Certifying the spin gap of a C₈H₈ dianion with one pentagon in the extended Hubbard model

The neutral parent is C₈H₈, with the SMILES [CH2]C1=CC(=C)C=C1[CH2]. Its eight carbons, numbered in that order, have one π orbital each, and the eight bonds are 1–2–3–4–5, 6–7–8, 2–7 and 4–6. The Hamiltonian is H = −t Σ hᵢⱼ + U Σ nᵢ↑nᵢ↓ + V Σ (nᵢ − 1)(nⱼ − 1), where hᵢⱼ = Σσ (c†ᵢσ cⱼσ + h.c.) hops along a bond. Here t = 1, U = 6 and V = 1.5 on the bonds, so energies are in units of t.

For 10 π electrons in this finite lattice model, E(S) is the lowest energy with total spin S. Which spin lies lowest, and by how much?

Bounds are rounded outwards (lower ones down, upper ones up). Gaps and percentages come from the rounded numbers.

The Hückel levels are −2.2784, −1.3174, −1, 0 (twice), 0.7046, 1.8912 and 2, so 10 free electrons close a shell below a gap of 0.7046.

S | multiplets | free electrons | E(S) ≤ (numerical eigenvector)
0 | 1,176 | −9.19 | 5.823
1 | 1,512 | −8.49 | 6.158
2 | 420 | −6.60 | 7.066
3 | 28 | −3.60 | 8.570

The trial states suggest Δ = E(1) − E(0) ≈ 0.335, but a positive lower bound on Δ needs a lower bound on E(1) above 5.823. We minimize ⟨H⟩ over moments for which ⟨A†B⟩ is a positive semidefinite matrix, and verify the dual solution in interval arithmetic. The sector enters as ⟨A†Z⟩ = 0 for Z = Σnᵢ − 10 and the total Sᶻ − S and S⁺, which annihilate a multiplet's top state. Moments are averaged over the symmetry (1↔8, 2↔7, 3↔6). Rung 0 draws A and B from 1, cᵢσ, nᵢ, nᵢ↑nᵢ↓, cᵢ↑cᵢ↓ and the spins Sᵢ, and each later rung adds a family, all together with adjoints, spin-rotated images and i ↔ j.

rung | added | moments | seconds | E(0) ≥ | E(1) ≥ | Δ ≥ | Δ ≤
0 | – | 119 and 214 | 0.2 | 1.890 | 2.452 | −3.371 | 4.268
1 | nᵢ↓cᵢ↑ on the 8 atoms | 164 and 304 | 0.3 | 3.647 | 3.905 | −1.918 | 2.511
2 | c†c and cc on all 28 pairs (the D, Q and G conditions) | 731 and 1804 | 22 | 5.308 | 5.691 | −0.132 | 0.850
3 | Sᶻᵢcⱼ↑ + S⁻ᵢcⱼ↓ on the 8 bonds | 832 and 2006 | 26 | 5.313 | 5.691 | −0.132 | 0.845
4 | nᵢcⱼ↑ on the 8 bonds | 1012 and 2377 | 27 | 5.415 | 5.775 | −0.048 | 0.743
5 | c†ⱼ↓cᵢ↑cᵢ↓ on the 8 bonds | 1260 and 2873 | 41 | 5.482 | 5.835 | 0.012 | 0.676

Rung 5 is the first to prove Δ > 0, and the last bracket is 198% as wide as the expected gap. For the other spins, rung 2 without the condition on S⁺ gives E(S) ≥ 6.939 for all S ≥ 2. So the ground state is a singlet, and these bounds put every other spin at least 0.012 higher. Here the sectors are small enough for verified Cholesky factorizations of H − E. With the numerical eigenvectors they give 5.8221 ≤ E(0) ≤ 5.8222 and 6.1573 ≤ E(1) ≤ 6.1574, so 0.3351 ≤ Δ ≤ 0.3353. The differences of each rung's two lower bounds, 0.258, 0.383, 0.378, 0.360 and 0.353 from rung 1 on, are only estimates. At rung 3, a rotation-invariant mixture with only ⟨S²⟩ ≥ 2 has 832 moments and gives E(1) ≥ 5.438, a loss of 0.253. Keeping Sᶻ = 1 but dropping the condition on S⁺ gives 5.683, a loss of 0.008.

Some uncertified moments at rung 5, beside the symmetry-averaged trial states', are:

moment | S = 0, optimum | S = 0, trial | S = 1, optimum | S = 1, trial
⟨Sᶻ₁⟩ | 0.000 | 0.000 | 0.255 | 0.225
⟨Sᶻ₂⟩ | 0.000 | 0.000 | 0.038 | 0.029
⟨Sᶻ₃⟩ | 0.000 | 0.000 | 0.072 | 0.027
⟨Sᶻ₄⟩ | 0.000 | 0.000 | 0.033 | 0.032
⟨Sᶻ₅⟩ | 0.000 | 0.000 | 0.237 | 0.403
⟨h₁₂⟩ | 1.076 | 1.137 | 0.913 | 1.006
⟨h₂₃⟩ | 0.992 | 1.026 | 0.900 | 0.897
⟨h₂₇⟩ | 0.730 | 0.658 | 0.844 | 0.849
⟨h₃₄⟩ | 0.892 | 0.872 | 0.908 | 0.981
⟨h₄₅⟩ | 1.081 | 1.144 | 0.898 | 0.718
electrons per orbital at −1.0000 | 1.889 | 1.891 | 1.872 | 1.907
electrons per orbital at 0.0000 | 1.698 | 1.771 | 1.415 | 1.424
electrons per orbital at 0.7046 | 0.489 | 0.393 | 0.969 | 0.982
electrons per orbital at 1.8912 | 0.201 | 0.173 | 0.256 | 0.229

For other values of V the first rungs give these lower bounds on Δ.

V | E(0) ≤ | E(1) ≤ | difference | rung 1 | rung 2 | rung 3 | rung 4
0 | 6.364 | 6.544 | 0.180 | −0.764 | −0.118 | −0.065 | −0.038
0.75 | 6.200 | 6.434 | 0.234 | −1.339 | −0.143 | −0.128 | −0.048
3 | 3.353 | 4.158 | 0.805 | −2.650 | 0.473 | 0.473 | 0.485
6 | −9.836 | −8.153 | 1.683 | −2.585 | 1.229 | 1.229 | 1.284